Free energy of a lattice gas with plaquette interactions

Each site of the infinite square lattice is empty (0) or occupied (1). Every 2×2 block has Boltzmann weight 1 with no particle, one particle or four particles; 2 with just a pair along x or three particles; and is otherwise forbidden. Bound κ = lim Z^(1/N), where Z sums these weights on a rectangle of N sites with free boundaries. The free energy per site is −kT ln κ.

Bounds are rounded outwards (lower ones down, upper ones up), and the gaps between them come from the printed numbers.

Let λₙ and μₙ be the growth factors of Z per row on an open strip and on a cylinder, with rows of n sites along y. Building Z column by column instead uses a matrix S that is symmetric, because the weights are mirror symmetric. Rayleigh's principle for S, with half of a strip as trial vector, gives κ^(n−m) ≥ λₙ/λₘ for odd m < n, and tr Sⁿ gives κⁿ ≤ μₙ for even n (Calkin–Wilf).

Each growth factor is the top eigenvalue of a transfer matrix T. Rows equivalent under spatial symmetry form one class. Entry (i, j) sums the weights of all rows of class j that can follow one of class i. Rows that are forbidden, or that nothing can follow, are left out.

Strip of 1, on 0, 1: T = [1 1; 1 1], so λ₁ = 2.
Strip of 2, on 00, 01, 11: T = [1 2 0; 1 2 2; 0 4 1] has the characteristic factor x² − 3x − 8, so λ₂ = (3 + √41)/2 ≈ 4.7016.
Cylinder of 2, joined both ways round, on 00, 01, 11: T = [1 2 0; 1 4 4; 0 8 1] has the characteristic factor x² − 5x − 30, so μ₂ = (5 + √145)/2 ≈ 8.5208.
Strip of 3, on 000, 001, 010, 011, 101, 111: T = [1 2 1 0 1 0; 1 3 0 2 2 0; 1 0 4 8 0 4; 0 2 4 6 0 2; 1 4 0 0 4 4; 0 0 4 4 4 1] maps (8, 13, 51, 41, 22, 37) to (107, 173, 688, 550, 296, 493), so 173/13 ≤ λ₃ ≤ 688/51. Numerically, λ₃ ≈ 13.421.
Cylinder of 3, on 000, 001, 011, 111: T = [1 3 0 0; 1 4 8 0; 0 8 4 4; 0 0 12 1] maps (11, 48, 59, 54) to (155, 675, 836, 762), so 675/48 ≤ μ₃ ≤ 836/59. Numerically, μ₃ ≈ 14.125.
Strip of 4, on 0000, 0001, 0010, 0011, 0101, 0110, 0111, 1001, 1011, 1111: T = [1 2 2 0 2 0 0 1 0 0; 1 3 1 2 2 0 0 2 2 0; 1 1 4 4 4 4 4 0 4 0; 0 2 4 2 4 4 2 2 2 0; 1 2 4 4 8 0 8 0 8 8; 0 0 8 8 0 4 8 0 0 4; 0 0 4 2 8 4 6 0 8 2; 1 4 0 4 0 0 0 4 8 0; 0 2 4 2 8 0 8 4 4 4; 0 0 0 0 16 4 4 0 8 1] maps (3, 5, 13, 11, 25, 16, 20, 8, 20, 22) to (97, 159, 428, 344, 805, 504, 662, 259, 644, 726), so 344/11 ≤ λ₄ ≤ 662/20. Numerically, λ₄ ≈ 32.428.
Cylinder of 4, on 0000, 0001, 0011, 0101, 0111, 1111: T = [1 4 0 2 0 0; 1 5 8 4 4 0; 0 8 12 0 8 0; 1 8 0 16 32 16; 0 4 8 16 20 4; 0 0 0 32 16 1] maps (12, 39, 38, 228, 152, 190) to (624, 2031, 1984, 11876, 7908, 9918), so 624/12 ≤ μ₄ ≤ 1984/38. Numerically, μ₄ ≈ 52.084.
Cylinder of 6, on 000000, 000001, 000011, 000101, 000111, 001001, 001011, 001111, 010101, 010111, 011011, 011111, 111111: T = [1 6 0 6 0 3 0 0 2 0 0 0 0; 1 7 8 9 4 4 16 0 4 4 0 0 0; 0 8 12 8 8 8 16 4 0 8 0 0 0; 1 9 8 24 16 0 32 32 16 16 16 16 0; 0 4 8 16 12 4 40 8 16 4 16 4 0; 1 8 16 0 8 16 64 0 0 32 32 0 0; 0 8 8 16 20 16 64 32 0 16 16 32 0; 0 0 4 32 8 0 64 12 0 32 32 8 0; 1 12 0 48 48 0 0 0 64 192 0 192 64; 0 4 8 16 4 16 32 32 64 144 0 96 16; 0 0 0 32 32 32 64 64 0 0 16 32 16; 0 0 0 16 4 0 64 8 64 96 16 52 4; 0 0 0 0 0 0 0 0 128 96 48 24 1] maps (2, 7, 7, 31, 20, 23, 29, 28, 199, 136, 34, 101, 124) to (697, 2362, 2396, 10529, 6972, 7994, 10080, 9620, 68710, 46852, 11776, 34740, 42708), so 2362/7 ≤ μ₆ ≤ 6972/20. Numerically, μ₆ ≈ 344.65.

Each eigenvalue lies between a Rayleigh quotient and the largest ratio (Tv)ᵢ/vᵢ of a positive vector (Collatz–Wielandt), and what follows uses those enclosures unrounded, or the exact values. The table skips some odd n, takes the best m, and gives the least gap so far in ln κ over the estimated entropy, Δ ≈ 0.35 per site.
n | m | κ ≥ | κ ≤ | gap/Δ | time
2 | 1 | 2.3507 | 2.9191 | 62% | <0.01 s
3 | 1 | 2.5905 | – | 34% | <0.01 s
4 | 1 | 2.5310 | 2.6865 | 10% | <0.01 s
5 | 3 | 2.6210 | – | 7.1% | <0.01 s
6 | 1 | 2.5693 | 2.6479 | 2.9% | <0.01 s
8 | 1 | 2.5859 | 2.6366 | 1.7% | <0.01 s
10 | 3 | 2.5965 | 2.6319 | 1.2% | 0.02 s
12 | 3 | 2.6033 | 2.6294 | 0.91% | 0.04 s
14 | 3 | 2.6076 | 2.6280 | 0.76% | 0.2 s
15 | 13 | 2.6244 | – | 0.39% | 0.2 s
16 | 3 | 2.6105 | 2.6271 | 0.29% | 0.7 s

Parity matters here: λ₃/λ₂ = 2.855 exceeds κ and μ₃^(1/3) = 2.417 is below κ. The trial vector may also weight the states 0, 1 along each side of the strip: (4, 3) lifts √(λ₃/λ₁) from 2.5905 to 2.6139, and (3, 2) lifts √(λ₅/λ₃) from 2.6210 to 2.6236. Strips and cylinders with rows along x give 2.619 ≤ κ ≤ 2.631 up to n = 10.

Altogether 2.6244 ≤ κ ≤ 2.6271, so 0.96485 ≤ ln κ ≤ 0.96589. With all weights raised to the powers 1 ∓ 0.1, μ₁₆ gives κ ≤ 2.4720 and κ ≤ 2.7983. As ln κ is convex in that power, chords to κ ≥ 2.6244 bound its slope, the mean log weight per site: 0.598 ≤ ⟨ln w⟩ ≤ 0.642. So the entropy has 0.322 ≤ ln κ − ⟨ln w⟩ ≤ 0.368.